The vorticity at which a superconducting ring nucleates in a non-uniform field

The linearized Ginzburg–Landau operator H = (−i∇ − A)² acts on the continuum ring 2/3 < r < 1, with ∂ψ/∂r = 0 at r = 2/3 and ∂ψ/∂r = 0 at r = 1. The field is B = −4 + 12r², in the hole too, so A_φ = −2r + 3r³. Which angular factor e^(imφ) has the lowest level E, and what is E?

Bounds, including those on the potential, are rounded outwards (lower ones down, upper ones up). Gaps come from the printed numbers.

The enclosed flux is Φ = −2r² + 3r⁴ quanta, and sector m has the potential (m − Φ)²/r². Since −8/27 ≤ Φ ≤ 1, any m < −1 or m > 1 has a higher potential everywhere than the nearer of those two, and can't be lowest. Put r = 2/3 + (1/3)x and call the radial function f(x). For f > 0 obeying the boundary conditions, a sector's lowest level lies within the range of Hf/f (Barta). When its numerator and denominator are expanded in x^j(1 − x)^(n − j), with n the larger degree, Hf/f is a weighted mean of the ratios of their coefficients. Numerical solutions suggest separating the sectors at 0.9.

The potential alone exceeds 1.1 for m = −1.

m = 0: Hf = [−(1458 + 729x)f″ − 729f′ + (32 − 80x − 72x² + 116x³ + 160x⁴ + 72x⁵ + 14x⁶ + x⁷)f]/(162 + 81x), with f′(1) = 0 and f′(0) = 0.
  f = 17 + x² − 2x³ + x⁴, f′ = 2x − 6x² + 4x³,
  Hf/f = (−2372 + 13220x − 5566x² − 9836x³ + 2840x⁴ + 1404x⁵ + 94x⁶ − 115x⁷ + 30x⁸ + 45x⁹ + 12x¹⁰ + x¹¹)/(2754 + 1377x + 162x² − 243x³ + 81x⁵).
The ratios are −2372/2754 ≈ −0.86, −12872/31671 ≈ −0.41, −3826/165402 ≈ −0.02, 143590/517590 ≈ 0.28, 527416/1077948 ≈ 0.49, 958668/1568403 ≈ 0.61, 1051602/1626642 ≈ 0.65, 724419/1202607 ≈ 0.60, 304650/621270 ≈ 0.49, 69741/213678 ≈ 0.33, 5832/44064 ≈ 0.13, −243/4131 ≈ −0.06, all below 0.9.

m = 1: Hf = [−(2916 + 2916x + 729x²)f″ − (1458 + 729x)f′ + (1225 − 560x − 1196x² − 272x³ + 382x⁴ + 304x⁵ + 100x⁶ + 16x⁷ + x⁸)f]/(324 + 324x + 81x²).
  f = 22 + 3x² − 2x³, f′ = 6x − 6x²,
  Hf/f = (9454 − 3572x + 12355x² + 3008x³ + 5936x⁴ + 8264x⁵ + 3890x⁶ + 500x⁷ − 286x⁸ − 152x⁹ − 29x¹⁰ − 2x¹¹)/(7128 + 7128x + 2754x² + 324x³ − 405x⁴ − 162x⁵).
The ratios are 9454/7128 ≈ 1.33, 100422/85536 ≈ 1.17, 496605/466074 ≈ 1.07, 1513373/1521990 ≈ 0.99, 3165960/3308931 ≈ 0.96, 4789488/5027427 ≈ 0.95, 5370912/5445063 ≈ 0.99, 4488660/4202199 ≈ 1.07, 2751192/2263545 ≈ 1.22, 1177740/810081 ≈ 1.45, 314928/173259 ≈ 1.82, 39366/16767 ≈ 2.35, all above 0.9.

So the ground state has m = 0. Polynomials fitted to flatten Hf/f about the numerical energies, checked exactly, for it and for m = 1, which lies about 1.11 higher:
degree | E ≥ | E ≤ | m = 1 level ≥ | ≤ | E's gap/splitting | seconds
3 | 0.01 | 0.68 | 1.07 | 1.92 | 0.60 | 0.01
4 | 0.14 | 0.29 | 1.27 | 1.39 | 0.14 | 0.01
6 | 0.21218 | 0.21297 | 1.3244 | 1.3260 | 7.1e-4 | 0.02
8 | 0.212554 | 0.212579 | 1.325197 | 1.325229 | 2.3e-5 | 0.02
11 | 0.212566145 | 0.212566174 | 1.325212531 | 1.325212605 | 2.6e-8 | 0.04

The candidate sectors' lowest levels are about 1.999 (m = −1), 0.213 (m = 0) and 1.325 (m = 1). The commutator bound H ≥ B would claim 4/3, which is false here: it omits a boundary term.

The lowest sector as B is scaled:
factor | m | lower | upper
0.3 | 0 | 0.0191 | 0.0192
0.55 | 0 | 0.0643 | 0.0644
0.85 | 0 | 0.1536 | 0.1537
1 | 0 | 0.2125 | 0.2126
1.1 | 0 | 0.2571 | 0.2572